Is the CCSD density matrix that of any state? H₂AlOH with Al–O at 2.4 Å, (10e, 10o)

The model geometry is planar C2v, with these bond lengths in Å: Al–O 1.67; O–H1 0.95; Al–H2, Al–H3 1.59. Angles: Al–O–H1 180°, H2–Al–O 119°. From there Al–O is set to 2.4 Å, the pieces moving rigidly. H is the Coulomb Hamiltonian of 10 electrons in the 10 natural orbitals of a ¹A₁ CASSCF/cc-pVDZ solution, with 7 inner orbitals (5 a₁, 1 b₁, 1 b₂) kept full. This finite model is defined by its integrals in double precision, and its lower bounds say nothing about the continuum.

Orbitals (C2v labels; main atomic weights; outer means beyond the valence shells):
1 (a₁): mainly s; O 2s 78%, H1 1s 17%
2 (b₂): σ(Al–H); H2/H3 1s 58%, Al 3p 37%
3 (b₂): O 2p
4 (b₁): O 2pπ
5 (a₁): σ(Al–O, O–H1); O 2p 69%, H1 1s 15%
6 (a₁): σ*(Al–O, O–H1); Al 3s 26%, O 2p 17%, Al 3p 15%, non-valence 22%
7 (b₁), 8 (b₂): outer O p
9 (a₁): σ*(O–H1); H1 1s 47%, Al 3s 12%, O 2s 11%, non-valence 10%
10 (a₁): σ*(Al–H); Al 3p 29%, H2/H3 1s 27%, non-valence 26%

The determinant Φ with occupations |2222200000⟩ lies at −318.4393 hartree. E is H's lowest singlet eigenvalue, in millihartree (mEh) from there, and −E will be called the correlation energy. Which positivity conditions do the CCSD moments break, and does that take the CCSD energy below E?

Energy bounds are rounded outwards (lower ones down, upper ones up), and the Hartree–Fock, MP2, CCSD and CCSD(T) energies towards E. The bounds' gaps, and the percentages that follow, come from the printed numbers.

⟨H⟩ is linear in the one- and two-electron density matrices (the moments), so its minimum under conditions that every state obeys is a lower bound, here certified in interval arithmetic. The minimizing moments are called the optimum. With annihilators a, occupations n = a†a and their total N, ⟨B†B⟩ ≥ 0 for any linear combination B of monomials aa (D), a†a† (Q) or a†a (G). For aaa (T1) or a†aa (T2), the three-electron terms cancel in ⟨B†B + BB†⟩ ≥ 0. The moments are spin-invariant, and obey the sum rules ⟨X(N − 10)⟩ = ⟨XS_z⟩ = 0 for X = 1 or a†a.

Full CI (5,072 ¹A₁ functions) gives a state Ψ with the leading weights |2222200000⟩ 0.945, |2211201100⟩ 0.0056, |2221111000⟩ 0.0055, |2212110100⟩ 0.0046, |2220202000⟩ 0.0042, |2222020000⟩ 0.0033. Ψ proves E ≤ −145.238 and is numerically exact, so a lower bound's gap to that is its own slack. MP2, CCSD (iterated from the CISD amplitudes) and CCSD(T) are floating-point values for the same H, on the restricted Hartree–Fock solution that Φ relaxes to. Its HOMO–LUMO gap is 0.65 hartree. In mEh from Φ, it lies at −0.433, MP2 at −143.055, CCSD at −144.074 and CCSD(T) at −144.433.

The CCSD moments are symmetrized matrix elements between its left (Λ) and right states. They obey the sum rules and give its energy, but since the two states differ, squares need not be positive. Like the optima, they are uncertified. In this selection, n with no arrow counts both spins, and S is an orbital's spin.
rounded mean of | Ψ | CCSD | DQG+T1+T2 | DQG
n₁ | 1.984 | 1.985 | 1.984 | 1.981
n₂ | 1.982 | 1.983 | 1.982 | 1.981
n₃ | 1.975 | 1.976 | 1.974 | 1.971
n₄ | 1.973 | 1.974 | 1.973 | 1.968
n₅ | 1.972 | 1.973 | 1.972 | 1.968
n₆ | 0.029 | 0.028 | 0.029 | 0.036
n₇ | 0.026 | 0.025 | 0.027 | 0.029
n₈ | 0.024 | 0.023 | 0.024 | 0.027
n₉ | 0.020 | 0.020 | 0.020 | 0.024
n₁₀ | 0.014 | 0.014 | 0.014 | 0.015
a†₇↑a†₇↓a₄↓a₄↑ | −0.066 | −0.066 | −0.067 | −0.067
a†₆↑a†₆↓a₅↓a₅↑ | −0.059 | −0.058 | −0.060 | −0.073
a†₈↑a†₈↓a₃↓a₃↑ | −0.059 | −0.058 | −0.059 | −0.060
S₄·S₇ | −0.010 | −0.010 | −0.010 | −0.010
S₃·S₈ | −0.009 | −0.009 | −0.009 | −0.009

An eigenvalue is the least value of a condition's mean square over B with coefficients of norm 1. For the CCSD moments:
condition | eigenvalue | its operator B
D | −0.00008 | 0.94 a₇↓a₇↑ − 0.25 a₆↓a₆↑ − 0.14 a₉↓a₆↑ + 0.14 a₉↑a₆↓ + …
Q | −0.00008 | 0.88 a†₄↑a†₄↓ − 0.43 a†₅↑a†₅↓ − 0.19 a†₃↑a†₃↓ + …
G | −0.00007 | 0.74 a†₄↑a₇↓ − 0.61 a†₅↑a₆↓ − 0.26 a†₅↑a₉↓ + 0.11 a†₅↑a₁₀↓ + …
T1 | above −10⁻⁵ | –
T2 | −0.00004 | 0.29 n₂↑a₁₀↑ + 0.28 n₂↓a₁₀↑ − 0.22 n₁₀↓a₆↑ − 0.19 n₆↓a₆↑ − 0.19 n₁₀↑a₆↑ + …

CCSD violates D, for example on orbitals 4 [O 2pπ], 5 [σ(Al–O, O–H1)], 6 [σ*(Al–O, O–H1)] and 7 [outer O p]. Take B₁ = a₅↑a₄↑ and B₂ = a₇↑a₆↑.
rounded mean of | Ψ | CCSD
B₁†B₁ = n₄↑n₅↑ | 0.97375 | 0.97423
B₂†B₂ = n₆↑n₇↑ | 0.00119 | 0.00084
B₁†B₂ = a†₄↑a†₅↑a₇↑a₆↑ | 0.02987 | 0.02915
In the last column the cross term's size exceeds the Cauchy–Schwarz limit √(0.97423×0.00084) = 0.02861. For B = B₁ − 30B₂, ⟨B†B⟩ = 0.97423 + 900×0.00084 − 60×0.02915 = −0.01877, against 0.25255 in Ψ.

CCSD violates Q, for example on orbitals 3 [O 2p], 4 [O 2pπ] and 7, 8 [outer O p]. Take B₁ = a†₇↑a†₈↑ and B₂ = a†₃↑a†₄↑.
rounded mean of | Ψ | CCSD
B₁†B₁ = (1−n₇↑)(1−n₈↑) = 1 − n₇↑ − n₈↑ + n₇↑n₈↑ | 0.97622 | 0.97664
B₂†B₂ = (1−n₃↑)(1−n₄↑) = 1 − n₃↑ − n₄↑ + n₃↑n₄↑ | 0.00128 | 0.00095
B₁†B₂ = a₈↑a₇↑a†₃↑a†₄↑ = a†₃↑a†₄↑a₈↑a₇↑ | −0.03169 | −0.03104
In the last column the cross term's size exceeds the Cauchy–Schwarz limit √(0.97664×0.00095) = 0.03046. For B = B₁ + 28B₂, ⟨B†B⟩ = 0.97664 + 784×0.00095 − 56×0.03104 = −0.01680, against 0.20510 in Ψ.

CCSD violates G, for example on orbitals 3 [O 2p], 4 [O 2pπ] and 7, 8 [outer O p]. Take B₁ = a†₈↑a₄↓ and B₂ = a†₃↑a₇↓.
rounded mean of | Ψ | CCSD
B₁†B₁ = n₄↓(1−n₈↑) = n₄↓ − n₄↓n₈↑ | 0.976816 | 0.977251
B₂†B₂ = (1−n₃↑)n₇↓ = n₇↓ − n₃↑n₇↓ | 0.002220 | 0.001898
B₁†B₂ = a†₄↓a₈↑a†₃↑a₇↓ = a†₃↑a†₄↓a₈↑a₇↓ | −0.043889 | −0.043268
In the last column the cross term's size exceeds the Cauchy–Schwarz limit √(0.977251×0.001898) = 0.043068. For B = B₁ + 22B₂, ⟨B†B⟩ = 0.977251 + 484×0.001898 − 44×0.043268 = −0.007909, against 0.120180 in Ψ.

The lower bounds L are:
conditions | L | gap over −E | seconds
DQ | −1602.498 | 1003% | 0.3
DQG | −158.317 | 9.0% | 0.5
DQG+T1 | −150.523 | 3.6% | 1.1
DQG+T1+T2 | −145.710 | 0.32% | 9.3
Each comes with an identity ⟨H⟩ − L = a sum of squares, which holds for any moments that obey the sum rules. Split by condition, the certificates found give, in mEh:
certificate | moments | D | Q | G | T1 | T2 | rounding | ⟨H⟩ − L
DQ | Ψ | 852.864 | 604.395 | – | – | – | 0.001 | 1457.260
DQ | CCSD | 851.747 | 606.677 | – | – | – | 0.000 | 1458.424
DQG | Ψ | 1.030 | 1.486 | 10.562 | – | – | 0.001 | 13.079
DQG | CCSD | 0.978 | 1.432 | 11.833 | – | – | 0.000 | 14.243
DQG+T1 | Ψ | 0.163 | 0.289 | 2.081 | 2.751 | – | 0.001 | 5.285
DQG+T1 | CCSD | −0.003 | 0.198 | 3.571 | 2.683 | – | 0.000 | 6.449
DQG+T1+T2 | Ψ | 0.002 | 0.005 | 0.187 | 0.001 | 0.277 | 0.000 | 0.472
DQG+T1+T2 | CCSD | −0.001 | −0.002 | 1.088 | 0.002 | 0.549 | 0.000 | 1.636

CCSD is at least 1.164 mEh above E (about 0.80% of −E), although no state has its moments. CCSD(T) is at least 0.805 mEh above E (about 0.55% of −E). MP2 is at least 2.183 mEh above E (about 1.5% of −E).